Second-order bounds on the π population of N5 in 8-oxoguanine

8-Oxoguanine, C₅H₅N₅O₂, has the SMILES Nc1nc2[nH]c(=O)[nH]c2c(=O)[nH]1, whose order numbers its heavy atoms. It is held planar, with these (y, z) in Å: N1 (1.11, 2.90), C2 (0.54, 1.66), N3 (1.32, 0.60), C4 (0.64, −0.57), N5 (1.20, −1.83), C6 (0.20, −2.83), O7 (0.37, −4.03), N8 (−0.99, −2.11), C9 (−0.73, −0.74), C10 (−1.61, 0.38), O11 (−2.83, 0.44), N12 (−0.83, 1.59), H on N1 (2.12, 2.95), H on N1 (0.58, 3.75). The other hydrogens lie on the outer bisectors, with N–H = 1.01 Å. Ĥ is the Coulomb Hamiltonian of 8 of its 16 valence π electrons (78 electrons in all are frozen) in 8 orbitals: π₅² π₆² π₇² π₈² of Hartree–Fock (RHF) in 6-31G, and the 4 virtual π combinations closest to the STO-3G space. Its rounded integrals define a finite-basis problem, not the continuum one. Energies are in Eh, with totals counted from E(RHF) = −613.996 Eh. The Fock levels are π₅ −0.475 (43% on N8), π₆ −0.451 (34% on N1), π₇ −0.413 (33% on N3), π₈ −0.298 (30% on C9), π₉ 0.162 (31% on C4), π₁₀ 0.206 (34% on C2), π₁₁ 0.281 (51% on C6) and π₁₂ 0.387 (24% on C9). Percentages are uncertified weights of orbitals on atoms and, below, of vectors in excitations i → a of the RHF determinant (only the largest are listed).

ψ is the lowest of 1764 ¹A′ states (in Cs), and A is the π population of N5, the number of electrons in its atomic orbital. Operators are projected on these states. Atomic orbitals are the valence STO-3G functions, projected on all valence π orbitals, inactive ones included, and Löwdin-orthogonalized. Enclose ⟨A⟩ in ψ with a width quadratic in the error of the trial states φ: configuration interaction with at most a given number of unpaired electrons, the seniority. A sharp floor under the second level may be used. Bounds are rounded outwards. Widths are taken from the printed bounds; other table entries, intermediate steps and diagnostics use unrounded values.

As exceptions, shares of the width and ratios quoted in the text come from the printed numbers. The bound s on the sine of φ's angle to ψ is rounded up.

The one-electron matrix of A has the rounded eigenvalues 0 (×7), 0.653, and the frozen electrons add 0.695. Filling the unrounded ones from either end with 4 pairs gives A₋ = 0.69 ≤ A ≤ A₊ = 2. The second ¹A′ level (79% π₈ → π₉), rounded down, is β = 0.221. A verified Cholesky factorization of Ĥ − β plus a rank-one term proves that only ψ lies below it (this step needs the whole matrix, and is not timed below). Let E and a be the means in φ, r = (Ĥ − E)φ, σ = ‖r‖ and f = (A − a)φ. By Temple and Eckart, the sine of φ's angle to ψ is at most s = σ/√(σ² + (β − E)²).

For x ⊥ φ, subtracting [Ĥ, |x⟩⟨φ| − |φ⟩⟨x|] from A leaves ⟨A⟩ unchanged since ψ is an eigenstate (the hypervirial theorem). In φ, the mean becomes a′ = a − 2⟨r, x⟩ and the spread ρ = ‖f − Kx‖, where K is Ĥ − E projected off φ. Splitting ψ along and across φ then puts ⟨A⟩ between a′ ∓ 2sρ + s²(A∓ − a′ ∓ 2σ‖x‖), and solving Kx ≈ f removes the term linear in s.

Seniority 4 has E = −0.0349 and σ = 0.01482, so s = 0.01482/√(0.01482² + 0.2559²) ≈ 0.0579. It has a = 1.69403, ‖f‖ = 0.3715 and ⟨r, f⟩ = −6.63×10⁻⁵. On f, K has mean 0.49385 and root mean square 0.50970, so the best multiple is x = (0.49385/0.50970²) f = 1.90 f, with ρ = 0.3715×√(1 − (0.49385/0.50970)²) ≈ 0.0919. With x minimizing ρ among m vectors f, Kf, …:
m | ms | ρ | ‖x‖ | a′ | 2sρ | lower | upper
0 | – | 0.371 | 0 | 1.69403 | 0.0430 | 1.647 | 1.739
1 | 7 | 0.0919 | 0.706 | 1.69428 | 0.0106 | 1.680 | 1.706
2 | 12 | 0.0365 | 0.774 | 1.69413 | 0.00422 | 1.686 | 1.700
4 | 19 | 0.0125 | 0.794 | 1.69428 | 0.00144 | 1.6894 | 1.6969
8 | 27 | 0.00128 | 0.799 | 1.69425 | 0.000148 | 1.6906 | 1.6955
16 | 40 | 2.28×10⁻⁵ | 0.800 | 1.69425 | 2.64×10⁻⁶ | 1.6908 | 1.6954

At m = 8 the bounds are 1.69425 − 0.000148 − 0.00334×(1.004 + 0.024) and 1.69425 + 0.000148 + 0.00334×(0.306 + 0.024). The two terms in ρ are then 6.0% of the width, against 93% at m = 0. The last x is 27% π₇ → π₁₁, 18% π₇ → π₉ and 16% π₅ → π₁₁, and its largest contributions to a′ − a are 0.00014 (π₆ π₇ π₈ → π₉ π₁₀ π₁₂), 6.2×10⁻⁵ (π₅ π₆ π₇ → π₉ π₁₀ π₁₂) and 4.4×10⁻⁵ (π₆ π₇ π₈ → π₁₀ π₁₁ π₁₂).

Diagonalization gives 1.69421, from which these errors are counted. Each row uses the first m within 15% of its best width, and the last column divides its width by 0.00514, the distance from RHF's 1.69935 to the uncertified true 1.69421 (A₋ or A₊ marks a bound no better than that):
φ | dimension | σ | s | error of a | of the last a′ | width at m = 0 | m used | lower | upper | relative width
RHF | 1 | 0.177 | 0.625 | 0.0051 | 0.0059 | 1.2 | 4 | 1.15 | 1.97 | 160
seniority 0 | 70 | 0.143 | 0.522 | 0.0039 | 0.0043 | 1.0 | 4 | 1.33 | 1.87 | 110
seniority 2 | 630 | 0.101 | 0.382 | 0.0044 | 0.0024 | 0.74 | 4 | 1.51 | 1.78 | 53
seniority 4 | 1470 | 0.0148 | 0.0579 | −0.00018 | 3.6×10⁻⁵ | 0.092 | 8 | 1.6906 | 1.6955 | 0.95
seniority 6 | 1750 | 0.00293 | 0.0115 | 9.4×10⁻⁶ | 9.5×10⁻⁷ | 0.018 | 16 | 1.69408 | 1.69426 | 0.035

From seniority 0 to seniority 6, s falls 45-fold, the plain width 56-fold and the corrected one 3000-fold. The RHF value, 1.699354, is first excluded by seniority 4, and seniority 6 proves that correlation in this space lowers ⟨A⟩ by 0.00509 to 0.00528. Of the uncertified shift, −0.00514, changes of occupation (chiefly π₇ −0.019, π₈ −0.040, π₉ +0.028, π₁₀ +0.024 and π₁₁ +0.018) supply −0.00573. The other 0.00059 is off-diagonal, A_pq times the density matrix, with its largest terms from π₅–π₁₁ (2×0.127×0.00647 ≈ 0.0016), π₈–π₉ (2×0.0350×0.0227 ≈ 0.0016) and π₈–π₁₁ (2×0.0562×(−0.00978) ≈ −0.0011).